The magnetization curve of the spin-(½, 3/2) Heisenberg bond-alternating chain

Each cell n ∈ ℤ has spins aₙ and bₙ of lengths ½ and 3/2 (ħ = 1), and

H = H₀ − h Sᶻ_total, with H₀ = Σₙ [−aₙ·bₙ + bₙ·aₙ₊₁].

Bound M, the ground state's Sᶻ per cell, for h ≥ 0.

Bounds on energies, M and h are rounded outwards (lower ones down, upper ones up). Widths come from the printed bounds.

Let e(h) be the ground-state energy per cell. At h = 1.2, the translates of

K = −a₂·b₂ + 0.6 b₁·a₂ + 0.4 b₂·a₃ − 0.4 aᶻ₂ − 0.8 aᶻ₃ − 0.5 bᶻ₁ − 0.7 bᶻ₂

add up to H. The lowest sectors of K begin at −2.417 for total Sᶻ = 1 (12 states), −2.703 for 2 (8), −2.683 for 3 (4) and −2.4 for 4 (1). So e(1.2) ≥ −2.703.

Below, L ≤ e comes in the same way from clusters of up to seven spins, with the best added operator that cancels between translates. These are separate certificates, which are not printed, and L(1.2) = −2.662 improves on the bound from K. A matrix-product state with ⟨H₀⟩ ≤ ε and magnetization m (both rounded safely) gives e ≤ U = ε − hm, rounded up. Reversing all spins shows that M ≥ 0 for h > 0. A ground state at h is a trial state at h′, so (h′ − h)M ≤ U(h) − L(h′), and the best h′ on each side gives the last column. A cluster certificate proves M = 2 for h > 1.733.

h | ε | m | U | L | proved M
0 | −1.8226 | 0 | −1.8226 | −1.846 | within ±0.19
0.2 | −1.7956 | 0.2267 | −1.8409 | −1.859 | 0 to 0.47
0.4 | −1.7095 | 0.5143 | −1.9152 | −1.933 | 0.28 to 0.74
0.6 | −1.5849 | 0.765 | −2.0439 | −2.062 | 0.55 to 0.97
0.8 | −1.4203 | 1 | −2.2203 | −2.237 | 0.79 to 1.08
1 | −1.4203 | 1 | −2.4203 | −2.435 | 0.91 to 1.21
1.2 | −1.171 | 1.2278 | −2.6443 | −2.662 | 1.04 to 1.42
1.4 | −0.8859 | 1.4468 | −2.9114 | −2.928 | 1.24 to 1.64
1.6 | −0.5086 | 1.6978 | −3.225 | −3.238 | 1.48 to 1.88
1.8 | 0 | 2 | −3.6 | −3.6 | 2

The trial states stay at m ≈ 1 (1/2 of saturation) from h = 0.8 to 1, but with U − L up to 0.0167 there, M is held only loosely. The trial state at h = 0.8 has, averaged over n, ⟨aᶻₙ⟩ = 0.054, ⟨bᶻₙ⟩ = 0.946, ⟨aₙ·bₙ⟩ = 0.526 and ⟨bₙ·aₙ₊₁⟩ = −0.894.

At h = 1, the rows 0.8 and 1.2 give (−2.237 + 2.4203)/0.2 ≤ M ≤ (−2.4203 + 2.662)/0.2. That interval depends on the cluster (a run of sites in the order a₁, b₁, a₂, …) as follows. The row b₁…a₃ beats the −2.703 of K on the same cluster, because K has only simple weights and no other added operator.

best of up to three clusters of each length, by the sum of both L | L(0.8) | L(1.2) | M(1) | width, as a part of saturation | time
b₁a₂b₂ | −2.301 | −2.761 | 0.59 to 1.71 | 56% | 0.1 s
b₁…a₃ | −2.30001 | −2.70001 | 0.60 to 1.40 | 40% | 0.1 s
b₁…b₃ | −2.25 | −2.674 | 0.85 to 1.27 | 21% | 0.5 s
b₁…a₄ | −2.248 | −2.668 | 0.86 to 1.24 | 19% | 1 s
first table (up to 7 spins) | −2.237 | −2.662 | 0.91 to 1.21 | 15% | 7 s

The rounded table can't prove an exactly flat plateau, but it limits how wide one can be. A state of magnetization M has ⟨H₀⟩ ≥ L + hM for every row of the first table. To be a ground state it must lie at or below every trial energy, which is possible only between the fields listed here for chosen values of M.

M | ⟨H₀⟩ ≥ | lowest h | highest h
0 | −1.846 | 0 | (−1.7956 + 1.846)/0.2267 ≤ 0.23
1 | −1.435 | (−1.435 + 1.5849)/(1 − 0.765) ≥ 0.63 | (−1.171 + 1.435)/(1.2278 − 1) ≤ 1.16